Order of two Bloch levels at X in a face-centred cubic lattice with space group F4̄3c

A particle in the infinite continuum has H = −∇² + V, with

V = −4 C₁ + C₂
C₁ = sin 2x sin 2y sin 2z
C₂ = cos 5x cos 3y cos z − cos 5x cos y cos 3z + cyclic

Lengths are in units of a/2π and energies of (2πħ/a)²/2m, for a cube of side a. Reciprocal vectors G = (h, j, l) have integer entries that are all even or all odd, and |G|² = h² + j² + l².

At Bloch vector k = (1, 0, 0), sector A is even under (x, y, z) → (−x + π, z, −y) and (x, z, y + π). Sector B is even under (−x, −y, z), and odd under (x + π, −z, −y). Bound their lowest levels, E_A and E_B, and Δ = E_B − E_A. “+ cyclic” adds the two images, under x → y → z → x, of all the terms before it in its sum.

Bounds are rounded outwards (lower ones down, upper ones up), and each term in a sum's upper bound is rounded up. Percentages and bounds on Δ come from the printed numbers.

Term by term V ≥ −(4×1 + 1×6) = −10, and subdividing the cell proves V ≥ v = −4.01.

Sector A has symmetrized waves of kinetic energy 1, 5, 9, …, of which eight are needed.

function | kinetic energy t | mean square
f₁ = sin x | 1 | 1/2
f₂ = cos x sin 2y sin 2z | 9 | 1/8
f₃ = cos 3x sin 2y sin 2z | 17 | 1/8
f₄ = sin 4x cos 3y cos z − sin 4x cos y cos 3z | 26 | 1/4
f₅ = sin 2x cos 5y cos z − sin 2x cos y cos 5z | 30 | 1/4
f₆ = sin 2x cos 5y cos 3z − sin 2x cos 3y cos 5z | 38 | 1/4
f₇ = sin 4x cos 5y cos z − sin 4x cos y cos 5z | 42 | 1/4
f₈ = sin 6x cos 3y cos z − sin 6x cos y cos 3z | 46 | 1/4

C₁f₁ = (1/2) f₂ − (1/2) f₃
C₂f₁ = −(1/2) f₄ + (1/2) f₅ + (1/2) f₆ − (1/2) f₇ + (1/2) f₈
Vf₁ = −2 f₂ + 2 f₃ − 0.5 f₄ + 0.5 f₅ + 0.5 f₆ − 0.5 f₇ + 0.5 f₈

So f₁ has energy θ = 1, and squared couplings (after normalization) w₂ = 2²/4 = 1, w₃ = 2²/4 = 1, w₄ = 0.5²/2 = 0.125, w₅ = 0.5²/2 = 0.125, w₆ = 0.5²/2 = 0.125, w₇ = 0.5²/2 = 0.125 and w₈ = 0.5²/2 = 0.125. W = V − v is nonnegative with mean 4.01 in f₁, so Cauchy–Schwarz gives W ≥ |Wf₁⟩⟨Wf₁|/⟨f₁, Wf₁⟩ (Aronszajn). This rank-one term lifts the lowest level of −∇² + v from −3.01 to at least E, for any E between that and the next level, 0.99, at which Σ w/(t + v − E) ≤ 4.01²/(E + 3.01) − 4.01. At E = 0.68 the left side is 1/4.31 + 1/12.31 + 0.125/21.31 + 0.125/25.31 + 0.125/33.31 + 0.125/37.31 + 0.125/41.31 ≤ 0.233 + 0.082 + 0.006 + 0.005 + 0.004 + 0.004 + 0.004 = 0.338 and the right is at least 0.347, so E_A ≥ 0.68. V averages 0 in f₂, so f₁ + u f₂ has energy (1 − u + 2.25 u²)/(1 + 0.25 u²), and u = 0.25 gives E_A ≤ 0.88.

Sector B starts at t = 1, 5, 9, …, of which nine are needed.

function | t | mean square
g₁ = cos x | 1 | 1/2
g₂ = sin x sin 2y sin 2z | 9 | 1/8
g₃ = sin 3x sin 2y sin 2z | 17 | 1/8
g₄ = cos 4x cos 3y cos z − cos 4x cos y cos 3z | 26 | 1/4
g₅ = cos 2x cos 5y cos z − cos 2x cos y cos 5z | 30 | 1/4
g₆ = cos 5y cos 3z − cos 3y cos 5z | 34 | 1/2
g₇ = cos 2x cos 5y cos 3z − cos 2x cos 3y cos 5z | 38 | 1/4
g₈ = cos 4x cos 5y cos z − cos 4x cos y cos 5z | 42 | 1/4
g₉ = cos 6x cos 3y cos z − cos 6x cos y cos 3z | 46 | 1/4

C₁g₁ = (1/2) g₂ + (1/2) g₃
C₂g₁ = (1/2) g₄ − (1/2) g₅ + (1/2) g₆ + (1/2) g₇ − (1/2) g₈ + (1/2) g₉
Vg₁ = −2 g₂ − 2 g₃ + 0.5 g₄ − 0.5 g₅ + 0.5 g₆ + 0.5 g₇ − 0.5 g₈ + 0.5 g₉

Here θ = 1, and w₂ = 2²/4 = 1, w₃ = 2²/4 = 1, w₄ = 0.5²/2 = 0.125, w₅ = 0.5²/2 = 0.125, w₆ = 0.5² = 0.25, w₇ = 0.5²/2 = 0.125, w₈ = 0.5²/2 = 0.125 and w₉ = 0.5²/2 = 0.125. Now W has mean 4.01, and E = 0.68 lies between −3.01 and 0.99. The sum is 1/4.31 + 1/12.31 + 0.125/21.31 + 0.125/25.31 + 0.25/29.31 + 0.125/33.31 + 0.125/37.31 + 0.125/41.31 ≤ 0.233 + 0.082 + 0.006 + 0.005 + 0.009 + 0.004 + 0.004 + 0.004 = 0.347, against 4.01²/3.69 − 4.01 ≥ 0.347, so E_B ≥ 0.68. V averages 0 in g₂, so g₁ + u g₂ has energy (1 − u + 2.25 u²)/(1 + 0.25 u²), and u = 0.25 gives E_B ≤ 0.88.

So far −0.2 ≤ Δ ≤ 0.2, which leaves the order open. Now let P project on a sector's n functions of least kinetic energy, listed above or not. Ritz's upper bound ignores the rest. Schur's lower bound keeps the couplings to them, but lowers V to −4.01 among them. Aronszajn's lowers W = V + 4.01 ≥ 0 to WP(PWP)⁻¹PW, and also bounds the second level, which Temple's inequality needs.

sector | n | Ritz (upper) | Schur | Aronszajn | Temple | (upper − best lower)/splitting | time
A | 1 | 1.00 | 0.66 | 0.69 | no bound | 4350% | 5 ms
A | 5 | 0.88 | 0.77 | 0.77 | 0.46 | 1544% | 6 ms
A | 12 | 0.813 | 0.789 | 0.789 | 0.651 | 337% | 9 ms
A | 28 | 0.802 | 0.791 | 0.791 | 0.707 | 154% | 14 ms
A | 63 | 0.79253 | 0.79242 | 0.79242 | 0.79081 | 1.5% | 33 ms
A | 139 | 0.7924282 | 0.7924260 | 0.7924260 | 0.7923691 | 0.031% | 0.1 s
A | 209 | 0.79242638 | 0.79242610 | 0.79242609 | 0.79241719 | 0.0039% | 0.2 s
B | 1 | 1.00 | 0.65 | 0.68 | no bound | 4491% | 5 ms
B | 5 | 0.88 | 0.76 | 0.76 | 0.40 | 1684% | 6 ms
B | 12 | 0.813 | 0.781 | 0.781 | 0.592 | 449% | 9 ms
B | 28 | 0.802 | 0.783 | 0.783 | 0.650 | 267% | 15 ms
B | 63 | 0.78544 | 0.78529 | 0.78529 | 0.78316 | 2.1% | 32 ms
B | 139 | 0.7853031 | 0.7853001 | 0.7853001 | 0.7852225 | 0.042% | 0.1 s
B | 209 | 0.78530057 | 0.78530019 | 0.78530019 | 0.78528823 | 0.0053% | 0.2 s

Hence −0.00712619 ≤ Δ ≤ −0.00712553, and B is lower. The table's percentages take the splitting as 0.00712586. Among all the levels at this k (uncertified), E_A is band 2 and E_B is band 1.

First-order perturbation theory gives Δ = 0, missing the splitting. Second order gives 1 − 1/8 − 1/16 − 0.125/25 − 0.125/29 − 0.125/37 − 0.125/41 − 0.125/45 ≈ 0.79398 for A, which is provably too high, by about 22% of |Δ|. For B it gives 1 − 1/8 − 1/16 − 0.125/25 − 0.125/29 − 0.25/33 − 0.125/37 − 0.125/41 − 0.125/45 ≈ 0.78641, which is provably too high, by about 16% of |Δ|.

Against E_B ≈ 0.78530, at n = 12 the Ritz value, 0.81209, is 0.02679 too high and the Schur bound, 0.78141, is 0.00389 too low. The omitted part of the state has mean kinetic energy 33 and mean potential 0.01 (uncertified), where the bound assumes −4.01. Giving every omitted function the least of their kinetic energies, 21, makes the Schur bound 0.75641, which multiplies its error by 7.4. Using the floor −10 instead makes the Schur bound 0.77294, which multiplies its error by 3.2.